Handy–Bessis bounds for a linear rotor in the potential 5 cos³θ, with M = 1

A linear rigid rotor at an angle θ to a field has H = J² + V, with V = 5 cos³θ, in units of its rotational constant. Its angular momentum about the field is M = 1, and J is not truncated. Bound the lowest level of this sector, E₀.

Bounds, including derived ones, are rounded outwards (lower ones down, upper ones up). Widths and widening factors come from the printed numbers, and keep two significant digits.

Let z = cos θ, with a prime for d/dz. The lowest state has no node, so μₜ = ∫zᵗ Gψ dz, with G = (1 − z²)^(1/2), are the moments of a positive measure. For a test function Gh, (H − E)Gh = GR with
  R = (z² − 1)h″ + 4zh′ + (5z³ + 2 − E)h.
At E = E₀, ∫GRψ dz = 0. Taking h = zᵗ gives
  5μₜ₊₃ + [(t + 1)(t + 2) − E]μₜ − t(t − 1)μₜ₋₂ = 0
With μ₀ = 1, in terms of E, μ₁ and μ₂,
  μ₃ = −0.4 + 0.2E
  μ₄ = −1.2μ₁ + 0.2Eμ₁
  μ₅ = 0.4 − 2.4μ₂ + 0.2Eμ₂
  μ₆ = 1.6 − 0.88E + 0.04E² + 1.2μ₁

Their Hankel matrix must be positive, also when weighted by 1 − z². For instance,
  μ₂μ₄ − μ₃² = −0.16 + 0.16E − 0.04E² − 1.2μ₁μ₂ + 0.2Eμ₁μ₂ ≥ 0
  μ₄μ₆ − μ₅² = −0.16 − 1.92μ₁ + 1.376Eμ₁ − 0.224E²μ₁ + 0.008E³μ₁ + 1.92μ₂ − 0.16Eμ₂ − 1.44μ₁² + 0.24Eμ₁² − 5.76μ₂² + 0.96Eμ₂² − 0.04E²μ₂² ≥ 0
Where that fails, some h has R > 0, which the integral above forbids at E₀. At E = 1,
  h = −z³ + z² − z + 2.7
  h′ = −3z² + 2z − 1
  h″ = −6z + 2
  R = −5z⁶ + 5z⁵ − 5z⁴ − 5.5z³ + 11z² + z + 0.7
R is positive for −1 < z < 1, with minimum 0.68 at z ≈ −0.0441. As h > 0 too, the local energy E + R/h exceeds E, and E₀ > 1 (Barta).
At E = 1.7,
  h = −z⁵ + 4z⁴ − 8z³ + 3.5z² − 11.2z + 26
  h′ = −5z⁴ + 16z³ − 24z² + 7z − 11.2
  h″ = −20z³ + 48z² − 48z + 7
  R = −5z⁸ + 20z⁷ − 40z⁶ − 22.8z⁵ + 57.2z⁴ + 3.6z³ − 11.95z² − 0.16z + 0.8
R is positive for −1 < z < 1, with minimum 0.11 at z ≈ 0.354. Also h > 0, so E₀ > 1.7.
At E = 2.7,
  h = z − 1.5
  h′ = 1
  h″ = 0
  R = 5z⁴ − 7.5z³ + 3.3z + 1.05
R is positive for −1 < z < 1, with minimum 0.29 at z ≈ −0.336. Here h < 0, so the local energy E + R/h is below E, and E₀ < 2.7.
At E = 1.78,
  h = z⁵ − 10z⁴ + 26z³ − 9.7z² + 36z − 86
  h′ = 5z⁴ − 40z³ + 78z² − 19.4z + 36
  h″ = 20z³ − 120z² + 156z − 19.4
  R = 5z⁸ − 50z⁷ + 130z⁶ − 8.28z⁵ − 102.2z⁴ + 23.72z³ + 20.866z² − 4.08z + 0.48
R is positive for −1 < z < 1, with minimum 0.26 at z ≈ −0.606. Here h < 0, so the local energy E + R/h is below E, and E₀ < 1.78.
The table has the best bounds found as more moments are used, each with an exactly checked h. Diagonalization guides the search for E. The interval's width is relative to the first excitation energy in this sector, E₁ − E₀ ≈ 4.06.

moments up to | matrix size | E₀ | width | seconds
z⁴ | 3 | [−1.4, 2.5] | 0.96 | 0.03
z⁶ | 4 | [1.28, 1.91] | 0.16 | 0.03
z⁸ | 5 | [1.710, 1.769] | 0.015 | 0.04
z¹⁰ | 6 | [1.7487, 1.7507] | 4.9×10⁻⁴ | 0.04
z¹² | 7 | [1.74989, 1.749999] | 2.7×10⁻⁵ | 0.05
z¹⁴ | 8 | [1.7499572, 1.7499606] | 8.4×10⁻⁷ | 0.05
z¹⁶ | 9 | [1.74995923, 1.74995929] | 1.5×10⁻⁸ | 0.07

With moments up to z⁸: leaving out the matrix weighted by 1 − z² widens the interval to [−21.1, 1.769], by a factor of 390.

E₀ is concave in the coefficient of z³ in V, with slope ⟨z³⟩. The same method gives E₀ ≥ 1.8072511 at 4.4 and E₀ ≥ 1.6847916 at 5.6. The chords to E₀ ≤ 1.74995929 at 5 put ⟨z³⟩ in [−0.109, −0.095], and diagonalization gives −0.102.

Perturbation theory about the free rotor multiplies its lowest state by 1 + h₁ + h₂ + …, with
  h₁ = (−15z − 10z³)/36
  h₂ = (3330z² + 2775z⁴ + 700z⁶)/27216
Its energy term vanishes at orders 3 and 5. Its partial sums, of the terms as rounded, compare with the best bounds on E₀ as follows.

order | energy term | sum | (sum − nearer bound)/(E₁ − E₀)
0 and 1 | 2 | 2.00000000 | 0.062
2 | −185/756 ≈ −0.24470899 | 1.75529101 | 0.0013
4 | ≈ −0.00569164 | 1.74959937 | −8.9×10⁻⁵
6 | ≈ 0.00035747 | 1.74995684 | −5.9×10⁻⁷

Let E* be the lowest level for M = 2. With test functions (1 − z²) h,
  R = (z² − 1)h″ + 6zh′ + (5z³ + 6 − E)h
  5μₜ₊₃ + [(t + 2)(t + 3) − E]μₜ − t(t − 1)μₜ₋₂ = 0
  μ₃ = −1.2 + 0.2E
  μ₄ = −2.4μ₁ + 0.2Eμ₁
  μ₅ = 0.4 − 4μ₂ + 0.2Eμ₂
At E = 5.6,
  h = −z³ + 0.7z² − 0.7z + 4
  h′ = −3z² + 1.4z − 0.7
  h″ = −6z + 1.4
  R = −5z⁶ + 3.5z⁵ − 3.5z⁴ − 4.4z³ + 10.08z² + 1.52z + 0.2
R is positive for −1 < z < 1, with minimum 0.14 at z ≈ −0.0723. Also h > 0, so E* > 5.6.
At E = 6,
  h = z³ − 0.1z² + z − 5
  h′ = 3z² − 0.2z + 1
  h″ = 6z − 0.2
  R = 5z⁶ − 0.5z⁵ + 5z⁴ − z³ − 1.4z² + 0.2
R is positive for −1 < z < 1, with minimum 0.055 at z ≈ 0.410. Here h < 0, so the local energy E + R/h is below E, and E* < 6.
Moments up to z¹⁶ put E* in [5.92694449, 5.92694450], and E* − E₀ in [4.17698520, 4.17698527].